He₂³⁺ at a bond length of 0.4 in a spheroidal cavity and in an electric field: finding a lower bound with a short, complete proof

An electron moves around two fixed nuclei on the z axis: A, of charge 2, at z = −0.2, and B, of charge 2, at z = 0.2. Its distances are a from A and b from B. An electric field of −5 is parallel to z. A hard wall confines it to a + b ≤ 1.6. E is the ground-state energy. In atomic units, without the constant Coulomb energy between A and B,
  H = −∇²/2 + V, with V = −2/a − 2/b − 5z.
A large variational calculation gives a computed E, which guides the searches but is not used in the proofs. The task is to prove a lower bound without a basis set, and to find an upper bound.

Use the prolate spheroidal coordinates λ = 5(a + b)/2 and μ = 5(a − b)/2, and let p = λ² − μ², so that 1 ≤ λ ≤ 4, −1 ≤ μ ≤ 1 and V = −20λ/p − λμ. The lowest state is unique and has no nodes, so it is a function of λ and μ. With Δ = ∇²,
  |∇λ|² = 25(λ² − 1)/p, |∇μ|² = 25(1 − μ²)/p, ∇λ·∇μ = 0, Δλ = 50λ/p, Δμ = −50μ/p.

The local energy of φ = exp(−S) is
  W = Hφ/φ = V + ΔS/2 − |∇S|²/2.
For any state ψ of this form, integration by parts gives ⟨ψ|H − W|ψ⟩ = ∫|∇ψ − ψ∇φ/φ|²/2 ≥ 0, so E ≥ inf W (Barta's inequality). Here S must be finite inside the region. It may have cusps, but no kink across a surface, which would add a delta function to W. To be checked by hand, the proof must be short, so allow at most 30 terms in the numerator of W minus a constant, as one fraction in λ and μ. Limits are for ε → 0⁺. Proved bounds are rounded outwards.

A beam search adds simple terms to S one at a time, within that limit, with constants sized from the variational calculation. At each step it keeps up to three forms of S, judged by their gap to the computed E and the length of the numerator, and in all it tries about 60. The steps below retrace the start of the winning form, and show in hindsight that all but the last fall short of the final bound. Each new term is compared with others that are picked afterwards, from those that do clearly worse, or from the best few of those that are too long for the search.

Start with S = αλ + βμ + γ ln(4 − λ), for which
  W = −25β²(1 − μ²)/(2p) + 5(5α − 4)λ/p − 25βμ/p − λμ − 25γλ/(p(4 − λ)) − 25γ(λ² − 1)/(2p(4 − λ)²) − 25(α − γ/(4 − λ))²(λ² − 1)/(2p).
A search over simple configurations finds a few that bound inf W from above.
  At λ = 1 + ε, μ = −1 (at A), εW tends to C₁ = 25α/2 + 25β/2 − 25γ/6 − 10, which must not be negative.
  At λ = 1 + ε, μ = 1 (at B), εW tends to C₂ = 25α/2 − 25β/2 − 25γ/6 − 10, which must not be negative.
  At λ = 3, μ = 1 (on the axis, 0.40 from B), W is W₁ = −25α²/2 + 25αγ − 25γ²/2 + 75α/8 − 25β/8 − 175γ/8 − 21/2.
So inf W ≤ W₁ + 7C₁/8 + 5C₂/8 = −25α²/2 + 25αγ − 25γ²/2 + 225α/8 − 225γ/8 − 51/2 = −1239/128 − 25(8α − 8γ − 9)²/128. Whatever the coefficients, that is at most −9.6.

Some candidates for a term δf, with all the coefficients optimized (computed):
  f | terms in the numerator | best δ | inf W
  μ³ | 24 | no gain (meaning under about 1% of what is left to gain)
  μ²/(5 + λ) | 39 | −0.56 | −6.4
  ln(5 + λ + μ) | 35 | 3.9 | −5.7
  μ²/λ | 29 | −0.077 | −6.5
  μ² | 21 | −0.097 | −6.2
Another candidate within the limit, λμ², does better at this step. But the winning form has f = μ², for which Δf = 50(1 − 3μ²)/p, so that S = αλ + βμ + γ ln(4 − λ) + δμ².
The winning form has two more terms, λμ and μ³, which raise inf W to about −4.73 (computed). But no short proof is found beyond this step, so stop here.
This step's optimum has α ≈ 0.379, β ≈ −0.0450, γ ≈ −0.813 and δ ≈ −0.0974. To leave room to round the coefficients, aim for E ≥ −6.4. No short proof of that is found, so settle for E ≥ −7. The best bound proved along the way is E ≥ −5, with S = 5λ/12 − 5 ln(4 − λ)/6 − μ²/15 − λμ/10, but its proof is not short enough to check by hand.

Round the coefficients to fractions one at a time, optimizing the rest again. Repeat with larger denominators, and keep the shortest proof found. With S = 5λ/12 − μ/12 − 3 ln(4 − λ)/4 − μ²/8,
  ∂S/∂λ = 5/12 + 3/(4(4 − λ)) = (29 − 5λ)/(12(4 − λ))
  ∂S/∂μ = −1/12 − μ/4
  ΔS = (−25(3 − 10λ − 2μ − 9μ²)/12 + 75λ/(2(4 − λ)) + 75(λ² − 1)/(4(4 − λ)²))/p
Multiply W + 7 by D = 288(4 − λ)²(λ² − μ²), which is positive, one part at a time:
  D(V + 7) = −92160λ + 78336λ² − 32256μ² − 21888λ³ + 16128λμ² + 2016λ⁴ − 4608λ³μ − 2016λ²μ² + 4608λμ³ + 2304λ⁴μ − 2304λ²μ³ − 288λ⁵μ + 288λ³μ³
  DΔS/2 = −17100 + 76800λ + 9600μ − 27600λ² − 4800λμ + 43200μ² + 3000λ³ + 600λ²μ − 21600λμ² + 2700λ²μ²
  D|∇S|²/2 = 25(29 − 5λ)²(λ² − 1) + 25(1 + 3μ)²(1 − μ²)(4 − λ)²
    = −20625 + 7050λ + 2400μ + 20425λ² − 1200λμ + 3200μ² − 7250λ³ + 150λ²μ − 1600λμ² − 2400μ³ + 625λ⁴ + 200λ²μ² + 1200λμ³ − 3600μ⁴ − 150λ²μ³ + 1800λμ⁴ − 225λ²μ⁴
  N = D(W + 7) = 3525 − 22410λ + 7200μ + 30311λ² − 3600λμ + 7744μ² − 11638λ³ + 450λ²μ − 3872λμ² + 2400μ³ + 1391λ⁴ − 4608λ³μ + 484λ²μ² + 3408λμ³ + 3600μ⁴ + 2304λ⁴μ − 2154λ²μ³ − 1800λμ⁴ − 288λ⁵μ + 288λ³μ³ + 225λ²μ⁴
Put λ = 4 − 3w and μ = 1 − 2v, with 0 ≤ v ≤ 1 and 0 ≤ w ≤ 1. Then
  N = 10125 − 52650w + 73980w² + 219744vw² + 78786w³ + 206640v²w² − 699840vw³ − 167265w⁴ − 158544v³w² − 93312v²w³ + 559872vw⁴ + 69984w⁵ + 32400v⁴w² + 62208v³w³ − 139968vw⁵
    Its terms come closest to cancelling near v = 0.71, w = 1, so try simple squares, including some that are small there, and choose among them by linear programming:
    = 5(1 − 3w)²(1 − w)²(347 + 1600w) + 3000w²(1 − v)²(2 − 3v)² + 1800(1 − w)(2 − 5w)² + 16v²w²(1 − w)(901 + 1250v³w³) + 2w²(1 − w)²(68636v + 104w² + 1933v²w² + 11057v³w² + 15200v⁴w²) + 2(1 − w)³(595 + 1620w² + 71074vw² + 168w³ + 574vw³ + 6187v³w² + 1011v²w³ + 2700v⁴w² + 9206v³w³ + 8100v⁴w³) + 2v²w²(1 − v)(1 − w)(40459 + 1717vw³ + 10000v²w³) + 2w⁴(1 − v)²(100 + 316w + 1000v² + 64w² + 517v²w + 702vw² + 418v²w²) + 324vw² + 306v²w² + 1530v⁴w⁶
In the final forms, every term is a product of squares and of factors that are nonnegative in the allowed ranges, so W ≥ −7 everywhere, and E ≥ −7.

For an upper bound, try ψ = P, with P equal to (4 − λ) times a polynomial. With the parameters optimized (computed), a constant polynomial gives −3.26.
For one more term in it, 10 candidates are tried. The best, and a few of those that do clearly worse, would give:
  λ²μ²: −3.47
  λ²: −4.12
  μ: −3.43
  λμ²: −3.34
  λ: −4.28
Keep λ.

Take S = 0 and P = (4 − λ)(5 − λ). By the variational principle E ≤ ⟨WP² + |∇P|²/2⟩/⟨P²⟩, where ⟨X⟩ is the mean of X over the allowed region. Here
  W = V + ΔS/2 − |∇S|²/2 = −(20λ + λμp)/p
  P² = 400 − 360λ + 121λ² − 18λ³ + λ⁴
  |∇P|²/2 = −25(81 − 36λ − 77λ² + 36λ³ − 4λ⁴)/(2p)
The volume element is proportional to λ² − μ², with μ from −1 to 1 and λ from 1 to 4. Every integrand is then a polynomial.
With the exact means, ⟨P²⟩ ≈ 11.47 and ⟨WP² + |∇P|²/2⟩ = −1953/40, which proves E ≤ −4.25.

Together, −7 ≤ E ≤ −4.25, a window of 2.75.